Rotating before bounding: the Majorana–Hubbard model on a tree of eight sites

The γᵢ are Hermitian, with γᵢγⱼ + γⱼγᵢ = 2δᵢⱼ, and act on 16 states, of both fermion parities. A string is a Hermitian product such as iγ₁γ₂, and squares to 1. Enclose the lowest eigenvalue E₀ of
  (a) H = −iγ₁γ₂ − 2iγ₂γ₃ − iγ₃γ₄ − 2iγ₃γ₅ − iγ₄γ₆ − iγ₅γ₇ − 2iγ₆γ₈ + γ₂γ₃γ₄γ₆ + 3γ₂γ₃γ₅γ₇
  (b) H = iγ₁γ₂ + iγ₂γ₃ + 3iγ₃γ₄ + iγ₃γ₅ + 3iγ₄γ₆ + iγ₅γ₇ + 3iγ₆γ₈ + 2γ₁γ₂γ₃γ₅

Bounds, including intermediate ones, are rounded outwards (lower ones down, upper ones up). Percentages come from the rounded numbers as printed.

(a) A sum Σ aP of mutually anticommuting strings squares to Σ a², so it is at least −√(Σ a²). Splitting the terms into such groups,
  −iγ₁γ₂ + 3γ₂γ₃γ₅γ₇ ≥ −√(1 + 9) = −√10
  −2iγ₂γ₃ − iγ₃γ₄ − 2iγ₃γ₅ ≥ −√(4 + 1 + 4) = −3
  γ₂γ₃γ₄γ₆ − 2iγ₆γ₈ ≥ −√(1 + 4) = −√5
  −iγ₄γ₆ − iγ₅γ₇ ≥ −2 (term by term)
and E₀ ≥ −5 − √5 − √10 ≥ −10.3984.

A unitary U = exp(iθG/2) keeps the spectrum but changes this bound, so G and θ can be chosen to improve it. A string P that anticommutes with G becomes U†PU = cP + i·sPG, where c = cos θ and s = sin θ. G = iγ₄γ₈ with c = 0.96, s = 0.28 sends
  −iγ₃γ₄ → −(24i/25)γ₃γ₄ + (7i/25)γ₃γ₈, −iγ₄γ₆ → −(24i/25)γ₄γ₆ − (7i/25)γ₆γ₈, −2iγ₆γ₈ → −(48i/25)γ₆γ₈ + (14i/25)γ₄γ₆, γ₂γ₃γ₄γ₆ → 0.96γ₂γ₃γ₄γ₆ + 0.28γ₂γ₃γ₆γ₈
and gives H′ = −iγ₁γ₂ − 2iγ₂γ₃ − (24i/25)γ₃γ₄ + (7i/25)γ₃γ₈ − 2iγ₃γ₅ − (2i/5)γ₄γ₆ − (11i/5)γ₆γ₈ − iγ₅γ₇ + 0.96γ₂γ₃γ₄γ₆ + 0.28γ₂γ₃γ₆γ₈ + 3γ₂γ₃γ₅γ₇.

Grouping again,
  −iγ₁γ₂ + 3γ₂γ₃γ₅γ₇ ≥ −3.163
  −2iγ₂γ₃ − (24i/25)γ₃γ₄ − 2iγ₃γ₅ + (7i/25)γ₃γ₈ ≥ −3
  −(2i/5)γ₄γ₆ + 0.28γ₂γ₃γ₆γ₈ ≥ −0.489
  0.96γ₂γ₃γ₄γ₆ − (11i/5)γ₆γ₈ ≥ −2.401
  −iγ₅γ₇ ≥ −1
so E₀ ≥ −10.053.

For an upper bound, use the original H and start from the uniform mixture with iγ₂γ₃ = iγ₅γ₇ = iγ₆γ₈ = 1. Apply U in turn for
  G = iγ₄γ₈, c₁ = 21/29, s₁ = 20/29
  G = iγ₂γ₅, c₂ = 15/17, s₂ = −8/17
  G = γ₁γ₃γ₅γ₇, c₃ = 40/41, s₃ = −9/41
Only products of the fixed strings have nonzero means in the starting state, so ⟨iγ₁γ₂⟩ = −s₃ = 9/41, ⟨iγ₂γ₃⟩ = c₂c₃ = 600/697, ⟨iγ₃γ₄⟩ = 0, ⟨iγ₃γ₅⟩ = −s₂ = 8/17, ⟨iγ₄γ₆⟩ = s₁ = 20/29, ⟨iγ₅γ₇⟩ = c₂ = 15/17, ⟨iγ₆γ₈⟩ = c₁ = 21/29, ⟨γ₂γ₃γ₄γ₆⟩ = −s₁c₂c₃ = −12000/20213, ⟨γ₂γ₃γ₅γ₇⟩ = −c₃ = −40/41. This gives ⟨H⟩ = −9/41 − 2·(600/697) − 2·(8/17) − 20/29 − 15/17 − 2·(21/29) − 12000/20213 + 3·(−40/41) ≤ −9.4231.

Hence −10.053 ≤ E₀ ≤ −9.4231, a gap of 6.7% of the trial energy's depth below the spectrum's mean (at 0). Numerically (uncertified) E₀ ≈ −9.6388, so the lower bound has 66% of the slack.

(b) Grouping the terms,
  iγ₁γ₂ + iγ₂γ₃ ≥ −√(1 + 1) = −√2
  3iγ₃γ₄ + 2γ₁γ₂γ₃γ₅ ≥ −√(9 + 4) = −√13
  iγ₃γ₅ + iγ₅γ₇ ≥ −√(1 + 1) = −√2
  3iγ₄γ₆ + 3iγ₆γ₈ ≥ −√(9 + 9) = −3√2
and E₀ ≥ −5√2 − √13 ≥ −10.6767.

G = iγ₃γ₆ with c = 0.6, s = −0.8 sends
  iγ₂γ₃ → (3i/5)γ₂γ₃ + (4i/5)γ₂γ₆, 3iγ₃γ₄ → (9i/5)γ₃γ₄ − (12i/5)γ₄γ₆, iγ₃γ₅ → (3i/5)γ₃γ₅ − (4i/5)γ₅γ₆, 3iγ₄γ₆ → (9i/5)γ₄γ₆ + (12i/5)γ₃γ₄, 3iγ₆γ₈ → (9i/5)γ₆γ₈ − (12i/5)γ₃γ₈, 2γ₁γ₂γ₃γ₅ → 1.2γ₁γ₂γ₃γ₅ − 1.6γ₁γ₂γ₅γ₆
and gives H′ = iγ₁γ₂ + (3i/5)γ₂γ₃ + (4i/5)γ₂γ₆ + (21i/5)γ₃γ₄ − (3i/5)γ₄γ₆ + (3i/5)γ₃γ₅ − (4i/5)γ₅γ₆ + iγ₅γ₇ + (9i/5)γ₆γ₈ − (12i/5)γ₃γ₈ + 1.2γ₁γ₂γ₃γ₅ − 1.6γ₁γ₂γ₅γ₆.

Grouping again,
  iγ₁γ₂ + (3i/5)γ₂γ₃ + (4i/5)γ₂γ₆ ≥ −1.415
  (21i/5)γ₃γ₄ + 1.2γ₁γ₂γ₃γ₅ − (12i/5)γ₃γ₈ ≥ −4.984
  (3i/5)γ₃γ₅ − (4i/5)γ₅γ₆ + iγ₅γ₇ ≥ −1.415
  −(3i/5)γ₄γ₆ − 1.6γ₁γ₂γ₅γ₆ + (9i/5)γ₆γ₈ ≥ −2.482
so E₀ ≥ −10.296.

For an upper bound, use the original H and start from the state with iγ₁γ₂ = iγ₃γ₄ = iγ₅γ₇ = iγ₆γ₈ = −1. Apply U in turn for
  G = iγ₄γ₅, c₁ = 4/5, s₁ = 3/5
  G = iγ₄γ₈, c₂ = 15/17, s₂ = 8/17
  G = iγ₁γ₃, c₃ = 24/25, s₃ = −7/25
Then ⟨iγ₁γ₂⟩ = −c₃ = −24/25, ⟨iγ₂γ₃⟩ = s₃ = −7/25, ⟨iγ₃γ₄⟩ = −c₁c₂c₃ = −288/425, ⟨iγ₃γ₅⟩ = −s₁c₃ = −72/125, ⟨iγ₄γ₆⟩ = −s₂ = −8/17, ⟨iγ₅γ₇⟩ = −c₁ = −4/5, ⟨iγ₆γ₈⟩ = −c₂ = −15/17, ⟨γ₁γ₂γ₃γ₅⟩ = −s₁ = −3/5. This gives ⟨H⟩ = −24/25 − 7/25 + 3·(−288/425) − 72/125 + 3·(−8/17) − 4/5 + 3·(−15/17) + 2·(−3/5) ≤ −9.9077.

Hence −10.296 ≤ E₀ ≤ −9.9077, a gap of 3.9% of the trial energy's depth below the spectrum's mean (at 0). Numerically E₀ ≈ −10.0097, so the lower bound has 74% of the slack.